Cutting a 10-site piece of the triangular lattice into fragments: lower bounds in the attractive Hubbard model

The sites, with one orbital each, lie on a triangular grid:

 1   2
   3   4   5   6
     7       8
   9  10

The 14 nearest-neighbour bonds are 1–2–3–4–5–6, 9–10, 1–3, 2–4, 3–7, 4–7, 5–8, 6–8, 7–9 and 7–10. The Hamiltonian is H = −t Σ hᵢⱼ + Σ εᵢnᵢ + U Σ nᵢ↑nᵢ↓, where hᵢⱼ = Σσ (c†ᵢσ cⱼσ + h.c.) hops along a bond. Here t = −1 and U = −2, so energies are in units of |t|. The site energy εᵢ is 2 on site 4, and 0 elsewhere.

We bound E₀, the lowest energy of this finite lattice model with 10 electrons, using interacting pieces of at most five sites.

Bounds are rounded outwards (lower ones down, upper ones up). Gaps and percentages come from the printed numbers.

From above, the best determinant found gives −17.944 and a Lanczos vector of spin 0 over 63,504 determinants gives E₀ ≤ −18.610, with a hopping energy of −12.0. For a lower bound, put xᵢ = nᵢ − 1 and qᵢ = xᵢ²/2. Since Σxᵢ = 0, the on-site terms equal −2Σqᵢ + 2x₄ + 2, and any multiple μΣxᵢ can be subtracted. If H is cut into pieces, E₀ is at least the sum of their lowest eigenvalues, each taken over all electron numbers N and spins S (Anderson's bound).

Start with the triangles with linking pieces. A linking piece is a bond that those rings miss, with its neighbours if that makes at most six. Each term is shared equally among those of the six pieces that contain it. Here μ = −0.6, which leaves a constant of 2. Like pieces share a row.

piece | how many | N, S | energy ≥
h₁₂ + h₁₃ + 0.5h₂₃ − 2q₁ − q₂ − (2/3)q₃ + 0.6x₁ + 0.3x₂ + 0.2x₃ | 1 | 4, 0 | −4.177
0.5(h₂₃ + h₃₄) + h₂₄ − q₂ − (2/3)(q₃ + q₄) + 0.3x₂ + 0.2x₃ + (13/15)x₄ | 1 | 4, 0 | −3.194
0.5h₃₄ + h₃₇ + h₄₇ − (2/3)(q₃ + q₄) − q₇ + 0.2x₃ + (13/15)x₄ + 0.3x₇ | 1 | 2, 0 | −3.824
h₄₅ − (2/3)q₄ − q₅ + (13/15)x₄ + 0.3x₅ | 1 | 2, 0 | −2.573
h₅₆ + h₅₈ + h₆₈ − q₅ − 2(q₆ + q₈) + 0.3x₅ + 0.6(x₆ + x₈) | 2 | 4, 0 | −5.012

So E₀ ≥ 2 − 4.177 − 3.194 − 3.824 − 2.573 − 2×5.012 = −21.792. The pieces' ground states disagree: ⟨h₃₄⟩ is −1.05 in {2, 3, 4} but 0.54 in {3, 4, 7} (the symmetry-averaged trial state has −0.08), and ⟨q₄⟩ is 0.290 in {2, 3, 4} but 0.450 in {3, 4, 7} (the trial state has 0.424). Moving a little of a term to the piece where it contributes the higher energy raises the sum.

The next table tunes the shares, then adds a free-electron piece that spans the whole graph (its minimum is −Σ|one-electron levels|), and then lets overlapping pieces trade terms Sᵢ·Sⱼ, xᵢxⱼ and longer hops that cancel in the sum. Each entry has its own tuned μ. A piece that lies inside a larger one is dropped.

pieces | how many | sites in each | equal | tuned | free piece | trades | gap/hopping energy | seconds
bonds | 14 | 2 | −31.776 | −31.443 | −21.038 | −21.038 | 20% | 1.5
stars (a site and its neighbours) | 4 | 4–5 | −20.710 | −19.249 | −19.089 | −18.916 | 2.6% | 3.4
connected triples | 19 | 3 | −24.983 | −20.629 | −19.580 | −19.512 | 7.5% | 4.0
triangles with linking pieces | 6 | 2–3 | −21.531 | −21.110 | −19.640 | −19.639 | 8.6% | 1.1
connected sets of four | 29 | 4 | −24.892 | −19.491 | −19.231 | −19.076 | 3.9% | 12
fused triangles (joined in pairs where they share a bond) with linking pieces | 5 | 2–4 | −21.153 | −20.167 | −19.473 | −19.457 | 7.1% | 0.9

For the stars, the three steps remove 70%, 8% and 8% of the equal shares' gap.

Here is a whole certificate on the stars, with the shares from the column “free piece” rounded. Here μ = −0.64, which leaves a constant of 2. A piece's slack is its mean in the trial state less its bound.

piece | copies | N, S | energy ≥ | slack
0.88h₁₂ + 0.81h₁₃ + 0.66h₂₃ + 0.25h₂₄ + 0.27h₃₄ + 0.26h₃₇ + 0.12h₄₇ − 2q₁ − 1.92q₂ − 1.95q₃ − 0.42q₄ + 0.2q₇ + 0.51x₁ + 0.45x₂ + 0.41x₃ + 0.13x₄ | 1 | 5, 1/2 | −5.098 | 0.107
0.03h₂₃ + 0.17h₂₄ + 0.12h₃₄ + 0.05h₃₇ + 0.2h₄₅ + 0.15h₄₇ − 0.08q₂ − 0.13q₃ − 1.79q₄ − 0.04q₅ − 0.07q₇ + 0.03x₃ + 0.26x₄ + 0.02(x₅ + x₇) | 1 | 4, 0 | −1.524 | 0.091
0.09h₃₄ + 0.3h₃₇ + 0.19h₄₇ + 0.78(h₇₉ + h₇,₁₀) + 0.91h₉,₁₀ + 0.08q₃ − 0.02q₄ − 2.13q₇ − 2(q₉ + q₁₀) + 0.04x₃ + 0.11x₄ + 0.51x₇ + 0.55(x₉ + x₁₀) | 1 | 4, 0 | −5.084 | 0.082
0.17h₄₅ + 0.82(h₅₆ + h₅₈) + 0.92h₆₈ + 0.23q₄ − 1.96q₅ − 2(q₆ + q₈) + 0.09x₄ + 0.53x₅ + 0.56(x₆ + x₈) | 1 | 3, 1/2 | −4.767 | 0.037
0.12h₁₂ + 0.19h₁₃ + 0.31h₂₃ + 0.58h₂₄ + 0.52h₃₄ + 0.39h₃₇ + 0.63h₄₅ + 0.54h₄₇ + 0.18(h₅₆ + h₅₈) + 0.08h₆₈ + 0.22(h₇₉ + h₇,₁₀) + 0.09h₉,₁₀ + 0.13x₁ + 0.19x₂ + 0.16x₃ + 2.05x₄ + 0.09(x₅ + x₉ + x₁₀) + 0.08(x₆ + x₈) + 0.11x₇ | 1 | free | −4.627 | 0.173

So E₀ ≥ 2 − 5.098 − 1.524 − 5.084 − 4.767 − 4.627 = −19.100. The slacks add up to 0.490, which is this certificate's gap, and 35% of that lies in the free piece. The best entry in the table of all the cuts gives −18.916 ≤ E₀ ≤ −18.610.